Masses 1, 1, 5 and 5 with charges 2, 3, 1 and 1 in a 3D trap, at coupling 0.2

In the 3D continuum (ħ = 1), with no exchange symmetry imposed,
H = p₁²/2 + p₂²/2 + p₃²/10 + p₄²/10 + r₁² + 3r₂²/2 + r₃²/2 + r₄²/2 + 1.2/r₁₂ + 0.4/r₁₃ + 0.4/r₁₄ + 0.6/r₂₃ + 0.6/r₂₄ + 0.2/r₃₄.
Bound the lowest energy E.

Final and intermediate bounds are rounded outwards (lower ones down, upper ones up), with their coefficients rounded in the safe direction. Gaps come from the printed bounds.

1. No repulsion. Dropping the positive repulsion leaves independent oscillators, so E ≥ (3/2)(√2 + √3 + √5/5 + √5/5) ≥ 6.061.

2. Tangents. By convexity in r², g/r ≥ 3g/(2d) − gr²/(2d³):
d = 1.6: 1.2/r₁₂ ≥ 1.125 − 0.293r₁₂²/2
d = 1.5: 0.4/r₁₃ ≥ 0.4 − 0.119r₁₃²/2
d = 1.5: 0.4/r₁₄ ≥ 0.4 − 0.119r₁₄²/2
d = 1.4: 0.6/r₂₃ ≥ 0.6428 − 0.219r₂₃²/2
d = 1.4: 0.6/r₂₄ ≥ 0.6428 − 0.219r₂₄²/2
d = 1.4: 0.2/r₃₄ ≥ 0.2142 − 0.073r₃₄²/2
The potential is then at least 3.4248 + Σ Kᵢⱼrᵢ·rⱼ/2, with K = [1.469, 0.293, 0.119, 0.119; 0.293, 2.269, 0.219, 0.219; 0.119, 0.219, 0.589, 0.073; 0.119, 0.219, 0.073, 0.589].

3. A sum of squares. For symmetric B and the mass matrix M, Σ ‖(∇ⱼ + (Br)ⱼ)ψ‖²/(2mⱼ) ≥ 0 says that the kinetic energy plus r·BM⁻¹Br/2 is at least (3/2)Σ Bᵢᵢ/mᵢ. B = [1.2, 0.11, 0.07, 0.07; 0.11, 1.49, 0.11, 0.11; 0.07, 0.11, 1.66, 0.08; 0.07, 0.11, 0.08, 1.66] leaves
K − BM⁻¹B = [0.01494, −0.00598, −0.00146, −0.00146; −0.00598, 0.03196, 0.00912, 0.00912; −0.00146, 0.00912, 0.0196, 0.00288; −0.00146, 0.00912, 0.00288, 0.0196],
which is diagonally dominant, hence nonnegative. Dropping it, E ≥ 3.4248 + (3/2)(1.2 + 1.49 + 1.66/5 + 1.66/5) ≥ 8.455.

4. A Gaussian trial state. In exp(−r·Cr/20), ⟨pᵢ²⟩ = 0.15Cᵢᵢ, and each Cartesian component has the covariance 5C⁻¹. A component of rᵢⱼ has the variance σ² = 5(C⁻¹ᵢᵢ + C⁻¹ⱼⱼ − 2C⁻¹ᵢⱼ), and ⟨1/rᵢⱼ⟩ = √(2/π)/σ. Take C = [11, 1, 1, 1; 1, 14, 1, 1; 1, 1, 16, 1; 1, 1, 1, 16], whose leading minors are 11, 153, 2425, 38325, with C⁻¹ = [3540, −225, −195, −195; −225, 2775, −150, −150; −195, −150, 2425, −130; −195, −150, −130, 2425]/38325.
Kinetic energy: 0.075(11 + 14 + 16/5 + 16/5) = 2.355
Trap: (15/2)(2·3540 + 3·2775 + 2425 + 2425)/38325 ≤ 3.9638
Repulsion: √(15330/π)·(1.2/√6765 + 0.4/√6355 + 0.4/√6355 + 0.6/√5500 + 0.6/√5500 + 0.2/√5110) ≤ 3.0460
So E ≤ 2.355 + 3.9638 + 3.0460 ≤ 9.365.

Result: 8.455 ≤ E ≤ 9.365. The gap is 27.5% of the trial energy's rise above step 1, 3.304.

Second case. With no exchange symmetry imposed,
H = p₁²/2 + p₂²/2 + p₃²/10 + p₄²/10 + r₁² + 3r₂²/2 + r₃²/2 + r₄²/2 + 3/r₁₂ + 1/r₁₃ + 1/r₁₄ + 1.5/r₂₃ + 1.5/r₂₄ + 0.5/r₃₄.

1. No repulsion. As in the last case.

2. Tangents. By convexity in r², g/r ≥ 3g/(2d) − gr²/(2d³):
d = 1.8: 3/r₁₂ ≥ 2.5 − 0.515r₁₂²/2
d = 1.7: 1/r₁₃ ≥ 0.8823 − 0.204r₁₃²/2
d = 1.7: 1/r₁₄ ≥ 0.8823 − 0.204r₁₄²/2
d = 1.7: 1.5/r₂₃ ≥ 1.3235 − 0.306r₂₃²/2
d = 1.7: 1.5/r₂₄ ≥ 1.3235 − 0.306r₂₄²/2
d = 2: 0.5/r₃₄ ≥ 0.375 − 0.063r₃₄²/2
The potential is then at least 7.2866 + Σ Kᵢⱼrᵢ·rⱼ/2, with K = [1.077, 0.515, 0.204, 0.204; 0.515, 1.873, 0.306, 0.306; 0.204, 0.306, 0.427, 0.063; 0.204, 0.306, 0.063, 0.427].

3. A sum of squares. B = [1, 0.22, 0.13, 0.13; 0.22, 1.34, 0.17, 0.17; 0.13, 0.17, 1.35, 0.03; 0.13, 0.17, 0.03, 1.35] leaves
K − BM⁻¹B = [0.02184, −0.00864, 0.00072, 0.00072; −0.00864, 0.01744, 0.00268, 0.00268; 0.00072, 0.00268, 0.01652, 0.001; 0.00072, 0.00268, 0.001, 0.01652],
which is diagonally dominant, hence nonnegative. Dropping it, E ≥ 7.2866 + (3/2)(1 + 1.34 + 1.35/5 + 1.35/5) ≥ 11.606.

4. A Gaussian trial state. Take C = [9, 3, 1, 1; 3, 13, 2, 2; 1, 2, 11, 1; 1, 2, 1, 11], whose leading minors are 9, 108, 1151, 12220, with C⁻¹ = [1480, −320, −70, −70; −320, 1060, −150, −150; −70, −150, 1151, −71; −70, −150, −71, 1151]/12220.
Kinetic energy: 0.075(9 + 13 + 11/5 + 11/5) = 1.98
Trap: (15/2)(2·1480 + 3·1060 + 1151 + 1151)/12220 ≤ 5.1813
Repulsion: √(4888/π)·(3/√3180 + 1/√2771 + 1/√2771 + 1.5/√2511 + 1.5/√2511 + 0.5/√2444) ≤ 6.3576
So E ≤ 1.98 + 5.1813 + 6.3576 ≤ 13.519.

Result: 11.606 ≤ E ≤ 13.519. The gap is 25.7% of the trial energy's rise above step 1, 7.458.

Third case. With no exchange symmetry imposed,
H = p₁²/2 + p₂²/2 + p₃²/10 + p₄²/10 + r₁² + 3r₂²/2 + r₃²/2 + r₄²/2 + 6/r₁₂ + 2/r₁₃ + 2/r₁₄ + 3/r₂₃ + 3/r₂₄ + 1/r₃₄.

1. No repulsion. Dropping the positive repulsion leaves independent oscillators, so E ≥ (3/2)(√2 + √3 + √5/5 + √5/5) ≥ 6.06.

2. Tangents. By convexity in r², g/r ≥ 3g/(2d) − gr²/(2d³):
d = 2.1: 6/r₁₂ ≥ 4.285 − 0.648r₁₂²/2
d = 2: 2/r₁₃ ≥ 1.5 − 0.25r₁₃²/2
d = 2: 2/r₁₄ ≥ 1.5 − 0.25r₁₄²/2
d = 2: 3/r₂₃ ≥ 2.25 − 0.375r₂₃²/2
d = 2: 3/r₂₄ ≥ 2.25 − 0.375r₂₄²/2
d = 2: 1/r₃₄ ≥ 0.75 − 0.125r₃₄²/2
The potential is then at least 12.535 + Σ Kᵢⱼrᵢ·rⱼ/2, with K = [0.852, 0.648, 0.25, 0.25; 0.648, 1.602, 0.375, 0.375; 0.25, 0.375, 0.25, 0.125; 0.25, 0.375, 0.125, 0.25].

3. A sum of squares. B = [0.85, 0.31, 0.17, 0.17; 0.31, 1.21, 0.23, 0.23; 0.17, 0.23, 0.86, 0.13; 0.17, 0.23, 0.13, 0.86] leaves
K − BM⁻¹B = [0.02184, −0.00624, 0.00054, 0.00054; −0.00624, 0.02064, −0.00154, −0.00154; 0.00054, −0.00154, 0.0169, −0.00152; 0.00054, −0.00154, −0.00152, 0.0169],
which is diagonally dominant, hence nonnegative. Dropping it, E ≥ 12.535 + (3/2)(0.85 + 1.21 + 0.86/5 + 0.86/5) ≥ 16.14.

4. A Gaussian trial state. Take C = [8, 4, 2, 2; 4, 11, 3, 3; 2, 3, 7, 1; 2, 3, 1, 7], whose leading minors are 8, 72, 436, 2640, with C⁻¹ = [420, −120, −60, −60; −120, 336, −96, −96; −60, −96, 436, −4; −60, −96, −4, 436]/2640.
Kinetic energy: 0.075(8 + 11 + 7/5 + 7/5) = 1.635
Trap: (15/2)(2·420 + 3·336 + 436 + 436)/2640 ≤ 7.728
Repulsion: √(1056/π)·(6/√996 + 2/√976 + 2/√976 + 3/√964 + 3/√964 + 1/√880) ≤ 9.995
So E ≤ 1.635 + 7.728 + 9.995 ≤ 19.36.

Result: 16.14 ≤ E ≤ 19.36. The gap is 24.2% of the trial energy's rise above step 1, 13.3.